Onsager's lower bound for Rf¹⁷⁺

The rutherfordium ion Rf¹⁷⁺ has 87 electrons and a fixed nucleus, with H = Σᵢ(−½∇ᵢ² − 104/rᵢ) + W (continuum, nonrelativistic, atomic units), where W sums 1/rᵢⱼ over 3741 pairs. Bound its lowest energy E by replacing W with a one-electron potential.

Bounds are rounded outwards (lower ones down, upper ones up). Gaps and percentages come from the printed numbers.

The Hartree–Fock determinant [Xe] 4f¹⁴ 5d¹⁰ 5f⁹ ⁶H° gives E ≤ −34246. Its repulsion, 11692, is a spherical Hartree energy of 12208 less X = 516 for exchange and self-interaction. Dropping W leaves hydrogenic shells with 2, 8, 18, 32 and 27 electrons, so E ≥ −104²(2/2 + 8/8 + 18/18 + 32/32 + 27/50) ≥ −49105.

Smear each electron into a unit cloud ∝ exp(−|x − xᵢ|²/s²). By Newton's theorem two clouds repel by at most 1/rᵢⱼ, and the 87 clouds minus any screening charge σ have positive Coulomb energy, a square that we drop. If σ is a sum of Gaussians with charges q and radii a,

W ≥ Σᵢu(rᵢ) − D,  u(r) = Σq erf(r/√(a² + s²))/r − 1/(√(2π)s),  D = ΣΣqq′/√(π(a² + a′²)).

The electrons are now independent, so E is at least the sum of the 87 lowest levels of −½∇² − 104/r + u, less D. One Gaussian, with q = 68.8, a = 0.18 and s = 0.048, makes u = 68.8 erf(r/√0.034704)/r − 1/(0.048√(2π)) and D = 68.8²/(0.18√(2π)) ≤ 10490.95. Sturm counts bound the levels from below, per electron: 1s² −5000.70, 2s² −958.48, 2p⁶ −954.33, 3s² −258.66, 3p⁶ −251.40, 3d¹⁰ −235.82, 4s² −91.96, 4p⁶ −86.48, 4d¹⁰ −74.68, 4f¹⁴ −54.54, 5s² −52.14, 5p⁶ −49.77, 5d¹⁰ −45.00, 5f⁹ −37.61, so E ≥ −25432.81 − 10490.95 ≥ −35924.

Mean radii run from 0.015 to 0.76, so let each electron take, at each r, the allowed s that makes u largest. Each row refits the parameters (the first four rows start from the later ones), and its gap is measured from −34246.

Gaussians in σ | total charge | allowed widths | E ≥ | gap | gap/X | seconds
1 | 68.8 | 0.048 | −35924 | 1678 | 3.25 | 0.4
5 | 86.84 | 0.038 | −35287 | 1041 | 2.02 | 0.5
4 | 87 | 0.023, 0.077 | −34931 | 685 | 1.33 | 0.5
5 | 87 | 0.018, 0.043, 0.11 | −34841 | 595 | 1.15 | 0.6
1 | 67.7 | all | −35628 | 1382 | 2.68 | 0.3
2 | 80.7 | all | −34859 | 613 | 1.19 | 0.4
3 | 85.7 | all | −34762 | 516 | 1.00 | 1
4 | 86.7 | all | −34747 | 501 | 0.971 | 1
5 | 86.8 | all | −34746 | 500 | 0.969 | 1

Of the first row's gap, more Gaussians alone remove 38%, free widths alone 18%, and both 70%.

With the single width 0.038, (q, a) = (0.74, 0.035), (4.4, 0.048), (13.7, 0.084), (33.4, 0.21), (34.6, 0.56) gives D ≤ 11586.90 and, per electron, the lower bounds 1s² −4912.00, 2s² −902.18, 2p⁶ −889.63, 3s² −248.60, 3p⁶ −238.19, 3d¹⁰ −214.68, 4s² −81.32, 4p⁶ −75.82, 4d¹⁰ −64.38, 4f¹⁴ −47.53, 5s² −34.49, 5p⁶ −32.12, 5d¹⁰ −27.55, 5f⁹ −21.77, so E ≥ −23699.19 − 11586.90 ≥ −35287.

The last row's (q, a) = (1.5, 0.013), (5.3, 0.037), (13.1, 0.088), (32.1, 0.21), (34.8, 0.55) gives D ≤ 12076.12 (the unrounded sum of self-energies near 69.0, 303, 778, 1957, 878 and cross terms near 229, 249, 258, 107, 821, 900, 378, 2084, 924, 2141). At a few radii, with one term for each Gaussian and the smeared electron's self-energy last, adding the terms as rounded:

r | best s | u(r) | screened charge 104 − ru
0.01 | 0.010 | 92 + 153 + 166 + 172 + 71 − 40 = 614 | 97.9
0.03 | 0.016 | 48 + 125 + 159 + 171 + 71 − 25 = 549 | 87.5
0.1 | 0.034 | 15.0 + 52.7 + 113.5 + 158.5 + 70.5 − 11.7 = 398.5 | 64.2
0.3 | 0.082 | 5.0 + 17.7 + 43.6 + 100.6 + 64.3 − 4.9 = 226.3 | 36.1
1 | 0.31 | 1.50 + 5.30 + 13.10 + 32.09 + 33.93 − 1.29 = 84.63 | 19.4

Its lowest levels, beside those of the bare nucleus:

subshell | electrons | −104²/2n² | level ≥ | running sum
1s | 2 | −5408 | −4809.12 | −9618.24
2s | 2 | −1352 | −872.08 | −11362.40
2p | 6 | −1352 | −849.73 | −16460.78
3s | 2 | −601 | −240.68 | −16942.14
3p | 6 | −601 | −229.01 | −18316.20
3d | 10 | −601 | −206.65 | −20382.70
4s | 2 | −338 | −75.28 | −20533.26
4p | 6 | −338 | −69.54 | −20950.50
4d | 10 | −338 | −58.60 | −21536.50
4f | 14 | −338 | −43.16 | −22140.74
5s | 2 | −216 | −27.04 | −22194.82
5p | 6 | −216 | −24.55 | −22342.12
5d | 10 | −216 | −19.98 | −22541.92
5f | 9 | −216 | −14.11 | −22668.91

So E ≥ −22668.91 − 12076.12 ≥ −34746, and the gap of 500 is 1.5% of the upper bound's size and 4.3% of the repulsion. Deleting each Gaussian in turn, without refitting, costs 67, 386, 1114, 2627 and 993.

Evaluating each step in the determinant splits the gap (uncertified):

source | first row | last row
smearing | 667 | 217
square: clouds about their spherical mean | 399 | 278
square: that mean minus σ | 529 | 1
the rest: orbital relaxation, mesh and rounding | 83 | 4

The hole energy, u minus the potential of σ, stands in for exchange. Per electron:

orbital | ⟨r⟩ | s there | exchange | hole energy | ratio
1s | 0.015 | 0.011 | −36.8 | −56.4 | 1.5
2s | 0.060 | 0.024 | −15.6 | −27.0 | 1.7
2p | 0.051 | 0.022 | −15.5 | −29.9 | 1.9
3s | 0.15 | 0.046 | −8.18 | −14.8 | 1.8
3p | 0.14 | 0.044 | −8.05 | −15.6 | 1.9
3d | 0.12 | 0.039 | −7.93 | −16.5 | 2.1
4s | 0.31 | 0.085 | −4.48 | −8.17 | 1.8
4p | 0.31 | 0.085 | −4.33 | −8.33 | 1.9
4d | 0.30 | 0.082 | −4.08 | −8.44 | 2.1
4f | 0.28 | 0.077 | −3.71 | −8.50 | 2.3
5s | 0.61 | 0.17 | −2.21 | −4.18 | 1.9
5p | 0.63 | 0.18 | −2.07 | −4.10 | 2.0
5d | 0.67 | 0.19 | −1.77 | −3.86 | 2.2
5f | 0.76 | 0.22 | −1.40 | −3.33 | 2.4

Summed over the determinant's electrons, hole energies overshoot exchange by 39, 109, 144, 142 and 54 in shells n = 1, 2, 3, 4 and 5. The gap is 38 times the 5f orbital's binding energy, 13.2, far too coarse for ionization energies.